Bazley's bounds for two electrons on a sphere

Two electrons on the surface of a sphere in ℝ³ have H = −½(∇₁² + ∇₂²) + V, with V = 5/r along the chord r, for unit radius. For a radius of 5 bohr the energy is E/25 hartree. E is the third level of symmetry ¹S, whose states are functions of r alone.

Bounds are rounded outwards (lower ones down, upper ones up). Gaps and other percentages come from the printed numbers.

Write the state as f(r) times the free state with orbital momenta 0 and 0. On f, H = K + V, and means ⟨…⟩ have the weight r on [0, 2]. Here Krᵏ = ¼k(k + 2) rᵏ − k² rᵏ⁻², so Kr² = −4 + 2r² and Kr⁴ = −16r² + 6r⁴. ⟨Krᵏ⟩ = 0 and ⟨r⟩ = 4/3 give ⟨r²⟩ = 2, ⟨r³⟩ = 16/5, ⟨r⁴⟩ = 16/3, ⟨r⁵⟩ = 64/7, ⟨r⁶⟩ = 16, ⟨r⁷⟩ = 256/9, ⟨r⁸⟩ = 256/5 and ⟨r⁹⟩ = 1024/11.

K has eigenfunctions f₀ = 1, f₁ = 1 − (1/2)r² and f₂ = 1 − (3/2)r² + (3/8)r⁴, at 0, 2 and 6, and ⟨f₁²⟩ = ⟨1 − r² + (1/4)r⁴⟩ = 1 − 2 + 4/3 = 1/3 and ⟨f₂²⟩ = ⟨1 − 3r² + 3r⁴ − (9/8)r⁶ + (9/64)r⁸⟩ = 1 − 6 + 16 − 18 + 36/5 = 1/5. If P projects on the first n, Schwarz's inequality gives Bazley's V ≥ P(PV⁻¹P)⁻¹P. K plus this smaller operator is an n × n matrix with all other levels untouched, so its levels are lower bounds. V⁻¹ = r/5 needs
⟨f₀|r|f₀⟩ = ⟨r⟩ = 4/3
⟨f₀|r|f₁⟩ = ⟨r − (1/2)r³⟩ = 4/3 − 8/5 = −4/15
⟨f₁|r|f₁⟩ = ⟨r − r³ + (1/4)r⁵⟩ = 4/3 − 16/5 + 16/7 = 44/105
⟨f₀|r|f₂⟩ = ⟨r − (3/2)r³ + (3/8)r⁵⟩ = 4/3 − 24/5 + 24/7 = −4/105
⟨f₁|r|f₂⟩ = ⟨r − 2r³ + (9/8)r⁵ − (3/16)r⁷⟩ = 4/3 − 32/5 + 72/7 − 16/3 = −4/35
⟨f₂|r|f₂⟩ = ⟨r − 3r³ + 3r⁵ − (9/8)r⁷ + (9/64)r⁹⟩ = 4/3 − 48/5 + 192/7 − 32 + 144/11 = 292/1155.
Normalized, V⁻¹ ≈ [[0.2667, −0.09238, −0.01704], [−0.09238, 0.2514, −0.08853], [−0.01704, −0.08853, 0.2528]], which is inverted before rounding.
For n = 3, inverting and adding K gives [[4.5117, 2.0128, 1.0089], [2.0128, 7.4346, 2.0386], [1.0089, 2.0386, 10.7373]], with third eigenvalue 12.142. Merging all its eigenvalues, 3.486, 7.056 and 12.142, with the untouched 12, 20, … leaves E ≥ 12.000.

Rayleigh–Ritz in the same functions gives upper bounds. Here are the bounds on E, with gaps relative to V's shift of this level, about 6.24.
n | lower | upper | gap
3 | 12.000 | 17.263 | 84%
4 | 12.107 | 12.359 | 4.0%
8 | 12.188 | 12.260 | 1.2%
16 | 12.218 | 12.244 | 0.42%
32 | 12.2305 | 12.2405 | 0.16%
The last step divides the gap by 0.42/0.16 ≈ 2.6 ≈ 2^1.4, and 90% of the rest is the lower bound's, measured from the middle of the final enclosure. Even functions miss the cusp f′(0)/f(0) = 5. Inner projections and Rayleigh–Ritz on 8 powers of r, odd ones included (40 ms), give 12.23952674179 ≤ E ≤ 12.23952674203.